An electron and a repulsive charge in a hard sphere with an axial octupole and a magnetic field

In atomic units and without spin, H = ½(p + A)² + 1/r + 0.4(2z³ − 3x²z − 3y²z), with A = ½(−y, x, 0), in the continuum ball r < 2, with ψ = 0 at its wall. Enclose E, the lowest level with L_z = −1. Levels are counted within that sector.

Bounds are rounded outwards (lower ones and floors down, upper ones up). Gaps come from the printed numbers.

Split off U = 0.4(2z³ − 3x²z − 3y²z) + 0.125(x² + y²), which is at least −6.4 in the ball. The rest, including ½L_z, separates, and local energies bound its first levels:
level | orbital | at least | with U = −6.4
1 | 2p | 2.930 | −3.470
2 | 3d | 4.461 | −1.939
3 | 4f | 6.358 | −0.042
4 | 3p | 8.119 | 1.719
5 | 5g | 8.587 | 2.187
6 | 4d | 10.851 | 4.451
7 | 6h | 11.134 | 4.734
8 | 7i | 13.988 | 7.588

Try f = r(2 − r)Y(1, −1), where Y(ℓ, m) are normalized spherical harmonics with Condon–Shortley signs.
  (2z³ − 3x²z − 3y²z)Y(1, −1) = r³[−(6√5/35)Y(2, −1) + (2√30/21)Y(4, −1)], and ⟨r³⟩ = 7/3.
  (x² + y²)Y(1, −1) = r²[(4/5)Y(1, −1) − (2√14/35)Y(3, −1)], and ⟨r²⟩ = 5/3.
With ⟨½p²⟩ = 21/8 and ⟨1/r⟩ = 7/8, E ≤ 2.625 + 0.875 − 0.5 + 1/6 ≤ 3.167, and the variance is 2.367. Temple's bound E ≥ ⟨H⟩ − variance/(ρ − ⟨H⟩) needs a floor ρ under level 2 but above ⟨H⟩, and −1.939 is too low.

To raise it, replace U by sU − 6.4(1 − s), so that every level rises with s. A floor ρ for one level then stays valid at larger s. There, each negative root of (H − ρ)v = μ(H − ρ)²v in a basis gives a floor ρ + 1/μ for one of the levels below (Lehmann). With 105 polynomials, and each s chosen beforehand from their Ritz values:
s | floor used | new floors, from level 1 | seconds, given the matrices
0.4 | 7.588 for level 8 | −0.869, 0.669, 2.553, 4.272, 4.848, 6.962, 7.436 | 0.005
0.45 | 7.436 for level 7 | −0.546, 0.994, 2.874, 4.584, 5.185, 7.269 | 0.004
0.7 | 7.269 for level 6 | 1.055, 2.618, 4.475, 6.131, 6.876 | 0.004
0.8 | 6.876 for level 5 | 1.692, 3.266, 5.111, 6.746 | 0.004
1 | 6.746 for level 4 | 2.958, 4.557, 6.376 | 0.004
With ρ = 4.557 as the floor for level 2, the single function f gives E ≥ 3.1667 − 2.367/1.390 ≥ 1.4. Three orthogonal functions, each normalized, do better:
function | row of H | row of H² | coefficient
r(2 − r)Y(1, −1) | 3.1667, 0.4648, −0.4031 | 12.395, 12.157, −3.822 | 15
r(2 − r)(r − 5/4)Y(1, −1) | 0.4648, 8.9582, −0.3122 | 12.157, 113.811, −5.719 | −2
r²(2 − r)Y(2, −1) | −0.4031, −0.3122, 4.8955 | −3.822, −5.719, 32.782 | 1
That mixture has ⟨H⟩ ≈ 714.5036/230 ≈ 3.1065, ⟨H²⟩ ≈ 2455.697/230 ≈ 10.677 and variance 1.03, so 2.39 ≤ E ≤ 3.11.

Lehmann's lower bound is Temple's for the best mixture. Here it and Ritz's upper bound use polynomials in r, x, y and z that vanish at the wall, and Δ ≈ 1.60 is the distance to level 2.
degree | functions | Lehmann from 4.557 | Ritz | gap/Δ | seconds, given the matrices
2 | 1 | 1.4 | 3.2 | 1.1 | 0.003
3 | 3 | 2.40 | 3.06 | 0.41 | 0.003
4 | 6 | 2.79 | 3.01 | 0.14 | 0.003
5 | 10 | 2.870 | 2.969 | 0.062 | 0.003
6 | 15 | 2.9530 | 2.9596 | 0.0041 | 0.003
8 | 28 | 2.9565 | 2.9588 | 0.0014 | 0.003
10 | 45 | 2.958640 | 2.958670 | 1.9e-5 | 0.004
12 | 66 | 2.95866724 | 2.95866813 | 5.6e-7 | 0.005
The first floor, −1.939, is below E itself.

The best function has ⟨2z³ − 3x²z − 3y²z⟩ ≈ −0.626 (f has 0) and ⟨x² + y²⟩ ≈ 1.27 (f has 1.33), and its largest weights are 0.9457 on Y(1, −1), 0.0464 on Y(2, −1), 0.0076 on Y(4, −1), 1.9e-4 on Y(5, −1) and 9.6e-5 on Y(3, −1) (uncertified).

Scaling the applied fields:
factor | steps in s | level 2's floor before | after | lower | upper
0.1 | 1 | 4.271 | 4.912 | 3.38062 | 3.38063
0.3 | 1 | 2.891 | 4.725 | 3.28245 | 3.28246
0.7 | 4 | 0.131 | 4.662 | 3.09279 | 3.09280
1 | 5 | −1.939 | 4.557 | 2.95866 | 2.95867
1.3 | 7 | −4.009 | 4.456 | 2.83430 | 2.83431